Certified correlations of a spin-(½, 5/2, ½) Heisenberg strip with three sites and one pentagon per cell

Each cell n ∈ ℤ has spins aₙ, bₙ and cₙ of lengths ½, 5/2 and ½ (ħ = 1), and

H = Σₙ [aₙ·bₙ + aₙ·cₙ + cₙ·aₙ₊₁ + 1.5 bₙ·bₙ₊₁].

Bound the mean of O = aₙ·bₙ, averaged over n, in every ground state, and then other correlations.

Bounds, including those on probabilities, are rounded outwards (lower ones down, upper ones up). Widths and probabilities come from the printed bounds.

The spectrum of O runs from −1.75 to 1.25. A matrix-product state of bond dimension χ = 48 has energy at most U = −12.2758 per cell. A ground state of H is a trial state for H + tΣₙO, so if that operator's energy is at least L(t), then t⟨O⟩ ≥ L(t) − U.

Averaged over translations, any state's density matrix on the consecutive sites b₁, c₁, a₂, b₂, c₂, a₃, b₃, c₃ (written b₁…c₃) has equal marginals on its first and last five spins. Minimizing the energy over all such matrices, at round values of t picked with hindsight from the optimization below, gives:

t | L(t) | ⟨O⟩
−2 | −12.627 | ≤ 0.176
−1 | −12.185 | ≤ −0.090
−0.5 | −12.305 | ≤ 0.059
5 | −20.995 | ≥ −1.744
10 | −29.674 | ≥ −1.740
20 | −47.130 | ≥ −1.743

With t optimized for each side, and shown rounded, the interval closes as follows. Each row rests on separate certificates, which are not printed. At infinite t, H drops out, which leaves a bound on O alone, such as an end of its spectrum. Widths are fractions of the operator's spectral range.

best cluster tried of each length, by L(0) | L(0) | best t (lower, upper) | ⟨O⟩ | width | time
a₁…b₂ | −14.412 | ∞, −3.02 | −1.75 to 0.954 | 90% | 0.1 s
a₁…c₂ | −14.412 | ∞, −3.035 | −1.75 to 0.953 | 90% | 0.2 s
b₁…b₃ | −12.802 | 9.0, −0.9727 | −1.740 to −0.026 | 57% | 0.8 s
b₁…c₃ | −12.735 | 8.7, −0.898 | −1.740 to −0.096 | 55% | 5 s

Without any U, b₁…c₃ allows −1.75 to 1.25; with U = −10.724 (χ = 1), −1.75 to 0.949; with U = −11.85 (χ = 2), −1.75 to 0.290; with U = −12.103 (χ = 4), −1.75 to 0.079; with U = −12.211 (χ = 8), −1.746 to −0.027.

The same method bounds other means. The last two columns, from the density matrix that gives L(0) and from the trial state, are uncertified.

operator | spectral range | proved on b₁…c₃ | width | at L(0) | trial state
aₙ·bₙ | 3 | −1.740 to −0.096 | 55% | −1.218 | −1.208
aₙ·cₙ | 1 | −0.740 to 0.25 | 99% | −0.140 | −0.222
cₙ·aₙ₊₁ | 1 | −0.740 to 0.25 | 99% | −0.315 | −0.216
bₙ·bₙ₊₁ | 15 | −7.499 to −6.911 | 3.9% | −7.375 | −7.087
bₙ·cₙ | 3 | −1.601 to 1.25 | 95% | −0.262 | 0.035
bₙ·aₙ₊₁ | 3 | −0.004 to 1.25 | 42% | 0.989 | 0.967
cₙ·bₙ₊₁ | 3 | −1.587 to 1.25 | 95% | 0.292 | 0.016
aₙ·aₙ₊₁ | 1 | −0.584 to 0.241 | 83% | −0.114 | −0.116
cₙ·cₙ₊₁ | 1 | −0.501 to 0.25 | 75% | 0.208 | 0.194

These averages over n have consequences. The spins aₙ and bₙ add up to 2 with mean probability 44.8 to 99.7%. The spins bₙ and bₙ₊₁ are entangled for at least some n, as −6.911 < −6.25, the limit for separable states. The signs of ⟨aₙ·cₙ⟩, ⟨cₙ·aₙ₊₁⟩, ⟨bₙ·cₙ⟩, ⟨bₙ·aₙ₊₁⟩, ⟨cₙ·bₙ₊₁⟩, ⟨aₙ·aₙ₊₁⟩ and ⟨cₙ·cₙ₊₁⟩ stay open.